Three spinless fermions in a double well, in one dimension

Three spinless fermions (ħ = m = 1) move in the continuum on the whole line, in the potential v(x) = −4.5 exp(−(x + 1.25)²) − 4 exp(−(x − 1.25)²). They have the softened dipolar repulsion w(r) = 0.5/(r² + 1)^(3/2). E is the lowest level, and E′ the second level.

Bounds, including those on v, orbital energies and Onsager's cost, are rounded outwards (lower ones down, upper ones up). Gaps come from the printed numbers.

Cutting the line at ±10 with Neumann conditions can only lower E, and v ≥ −0.001 outside. With one, two or three particles out there, their repulsion dropped and the rest bounded as below, the energy is at least −6.035 − 0.001 = −6.036, −3.258 − 2 × 0.001 = −3.260 or −3 × 0.001 = −0.003. So a lower bound for |x| < 10 holds on the whole line, up to −6.036.

Inside the cuts, orbitals 1 to 7 have energies of at least −3.258, −2.819, −1.322, −0.577, 0.009, 0.022, 0.103. Dropping w gives E ≥ −3.258 − 2.819 − 1.322 = −7.399.

Onsager: w is positive definite, so the three particles with countercharges 1.1 and 1 at −1.25 and 1.25 have energy ≥ 0, self-terms included. In place of their repulsion, v gains 1.1w(|x + 1.25|) + w(|x − 1.25|), at a cost of ½(3 + 1.1² + 1²)w(0) + 1.1w(2.5) ≤ 1.331. The new levels inside the cuts give E ≥ −2.798 − 2.389 − 1.012 − 1.331 = −7.530, worse than dropping w.

A preliminary trial state gives E ≤ −7.13. Bazley's inequality w ≥ P[P(w + c)⁻¹P]⁻¹P − c holds for any projection P and shift c > 0. If P keeps the orbital products with energy under the cutoff −7.13 + 3c, all others stay at or above −7.13, and a finite matrix gives the bound. Projected singly, the pairs in the orbitals (1,2,3), even or odd under exchange, would trade means for harmonic means:
pair | number | ⟨w⟩ | 1/⟨1/(w + 0.3)⟩ − 0.3
(1,2) odd | 1 | 0.072 − 0.029 ≈ 0.043 | 0.038
(1,3) odd | 1 | 0.181 − 0.054 ≈ 0.127 | 0.104
(2,3) odd | 1 | 0.135 − 0.035 ≈ 0.100 | 0.079
First order is about −7.399 + 0.043 + 0.127 + 0.100 ≈ −7.129. The cutoff −6.23 keeps two states and gives −7.164. The best trial state's main configurations in the first eight orbitals have these uncertified weights.
orbitals | energy | in that matrix's lowest state | in the best trial state (hard-wall orbitals)
(1,2,3) | −3.258 − 2.819 − 1.322 = −7.399 | 1.0000 | 0.9981
(1,3,4) | −3.258 − 1.322 − 0.577 = −5.157 | left out | 0.0005
(1,2,5) | −3.258 − 2.819 + 0.009 = −6.068 | left out | 0.0004
(1,2,7) | −3.258 − 2.819 + 0.103 = −5.974 | left out | 0.0004
all others | – | under 0.0005 | 0.0006

Rayleigh–Ritz with walls at ±10 gives upper bounds, and gaps are relative to w's effect, 0.267.
c | cutoff | Neumann states | lower | upper | gap | time
0.3 | −6.23 | 2 | −7.164 | −7.128 | 13% | 30 ms
0.5 | −5.63 | 7 | −7.152 | −7.129 | 8.6% | 40 ms
1 | −4.13 | 21 | −7.1393 | −7.1311 | 3.1% | 40 ms
2 | −1.13 | 168 | −7.1339 | −7.1321 | 0.67% | 70 ms
3 | 1.87 | 552 | −7.13300 | −7.13247 | 0.20% | 0.19 s
With fewer states, Neumann cuts at ±2 give −7.971 inside but only −9.285 outside, and walls there give −5.299. Neumann cuts at ±4 give −7.137 inside and −6.038 outside, and walls there give −7.128. Altogether −7.13300 ≤ E ≤ −7.13247.

The same method encloses the other state.
state | bound without w (inside the cuts) | main orbitals and weight | lower | upper | minus E
second level | −6.654 | (1,2,4), 99% | −6.41937 | −6.41889 | [0.71310, 0.71411]

Other repulsions give:
w | E | E′ − E
0.05/(r² + 1)^(3/2) | [−7.37128, −7.37127] | [0.74273, 0.74276]
0.125/(r² + 1)^(3/2) | [−7.33103, −7.33098] | [0.73817, 0.73827]
0.25/(r² + 1)^(3/2) | [−7.26442, −7.26426] | [0.73025, 0.73055]
0.75/(r² + 1)^(3/2) | [−7.0040, −7.0028] | [0.6925, 0.6966]